Band bottom of a rhombohedral array of quantum dots with space group R3̄m

A particle in the infinite continuum has H = −∇²/(4π²) + V. The cell is spanned by two unit vectors 120° apart and a perpendicular one of length 2, with extra translations (2/3, 1/3, 1/3) and (1/3, 2/3, 2/3). With centres in fractional coordinates, V = −1.5 in balls of radius 0.19 centred at (0, 0, 4/15) and (0, 0, 11/15); and V = 0 elsewhere. Bound its least energy E₀.

Bounds are rounded outwards (lower ones down, upper ones up), and each term in a sum's upper bound is rounded up. Percentage widths come from the printed numbers.

The balls fill f = 6×(4π/3)×0.19³/(2×√3/2) ≈ 0.0995268 of the cell. So ⟨V⟩ ≈ −0.1492902, its variance is σ² ≈ 0.20165, and −1.5 ≤ E₀ ≤ −0.1492. Wave vectors are listed in the reciprocal basis, so exp(2πi G·r) is periodic for integers G = (h, j, l) with j + l − h divisible by 3, and |G|² = (4/3)[h² + hj + j² + 0.1875l²]. The ground state is periodic, and every wave but the constant has kinetic energy t = |G|² ≥ 19/12. Temple's bound is ⟨V⟩ − σ²/(19/12 − 1.5 − ⟨V⟩) ≥ −1.017. Capping all those t at 19/12 lowers H to 19/12 + V minus 19/12 times the projector on the constant. So E is a lower bound if 19/12 + V − E is positive, with harmonic mean at least 19/12. At E = −0.4464 that mean is 1/(0.0995268/(19/12 − 1.0536) + 0.9004732/(19/12 + 0.4464)) ≈ 1.58348.

The Fourier coefficients are V(G) = V f F S, where F = 3(sin x − x cos x)/x³ at x = 2π|G| × radius, and S is the mean of exp(−2πi G·r) over the centres. Let w sum |V(G)|² over a set of equivalent G, so that by Parseval the w total σ². Off the constant, H ≥ t − 1.5, so by the Schur complement any E below 1/12 with Σ w/(t − 1.5 − E) ≤ ⟨V⟩ − E is a lower bound. Try E = −0.245, with F and w calculated from unrounded values:

G | count | t | x | F | S | w | w/(t − 1.255) ≤
(1, 0, 1) | 6 | 19/12 | 1.50 | 0.792 | −0.105 | 0.000916 | 0.00279
(0, 0, 3) | 2 | 2.25 | 1.79 | 0.714 | 0.309 | 0.00217 | 0.00219
(0, 1, 2) | 6 | 7/3 | 1.82 | 0.705 | −0.978 | 0.06352 | 0.05891
(1, 1, 0) | 6 | 4 | 2.39 | 0.535 | 1 | 0.03820 | 0.01392
(1, 0, 4) | 6 | 16/3 | 2.76 | 0.420 | 0.914 | 0.01965 | 0.00482
(0, 2, 1) | 6 | 67/12 | 2.82 | 0.400 | −0.105 | 0.000234 | 0.00006
(1, 1, 3) | 12 | 6.25 | 2.98 | 0.350 | 0.309 | 0.00313 | 0.00063
(2, 0, 2) | 6 | 19/3 | 3.00 | 0.344 | −0.978 | 0.01517 | 0.00299

The remaining 0.05866, or 29% of σ², has t ≥ 91/12 and adds at most 0.00927. The total, 0.09558, is under ⟨V⟩ − E ≥ 0.09570, so E₀ ≥ −0.245, which beats −0.4464.

In real space, cut out a ball of radius 0.317 around each dot, with a free (Neumann) wall, which can only lower the energy. These don't overlap, and H ≥ 0 between them. At E = −0.3897 the radial solution sin(qr)/r has q ≈ 6.6206, no node, and u′/u ≈ −3.121 at r = 0.19. The outer solution, with decay rate 3.922 and no slope at the wall, has the lower value −3.122 there. Joined, they make a positive u with Hu ≥ Eu, so E₀ ≥ −0.3897, which is no better than −0.245.

Now keep all waves below t = Λ, and write [g] for a function's matrix in them. Schur's bound subtracts ([V²] − [V]²)/(Λ − 1.5 − E) from [V]. Capping the kinetic energy at Λ replaces [V] by [1/(Λ + V − E)]⁻¹ − Λ + E, since a positive g is at least [1/g]⁻¹. Either way, E is a lower bound if t plus that matrix has no eigenvalue below E.

waves | Λ | Ritz (upper) | Schur | capped | width/(⟨V⟩ − E₀) | time
1 | 19/12 | −0.14 | −0.50 | −0.45 | 483% | 4 ms
15 | 4 | −0.181 | −0.258 | −0.244 | 98% | 5 ms
51 | 91/12 | −0.209 | −0.226 | −0.224 | 23% | 10 ms
155 | 16 | −0.2122 | −0.2170 | −0.2168 | 7.2% | 38 ms
391 | 30.25 | −0.2132 | −0.2149 | −0.2148 | 2.5% | 0.2 s
999 | 667/12 | −0.21343 | −0.21416 | −0.21415 | 1.1% | 2.5 s

So −0.21415 ≤ E₀ ≤ −0.21343. The table's percentages take ⟨V⟩ − E₀ as 0.0641398. From 155 waves on, the width falls about as Λ^−1.5. The Ritz state has kinetic energy 0.085, and 20% of its weight in the balls, which fill 10%.

Second-order perturbation theory has Σw/t ≈ 0.00058 + 0.00096 + 0.02722 + 0.00955 + 0.00368 + 0.00004 + 0.00050 + 0.00240, plus at most 0.00774. Its energy, in [−0.2020, −0.1942], is provably too high.

At other strengths:

V scaled by | ⟨V⟩ | capped, one wave | E₀ from 391 waves
−1 | 0.1493 | 0.0786 | [0.11245, 0.11316]
0.25 | −0.0373 | −0.0471 | [−0.04055, −0.04047]
1 | −0.1493 | −0.4464 | [−0.2148, −0.2132]
4 | −0.5972 | −4.6213 | [−2.514, −2.466]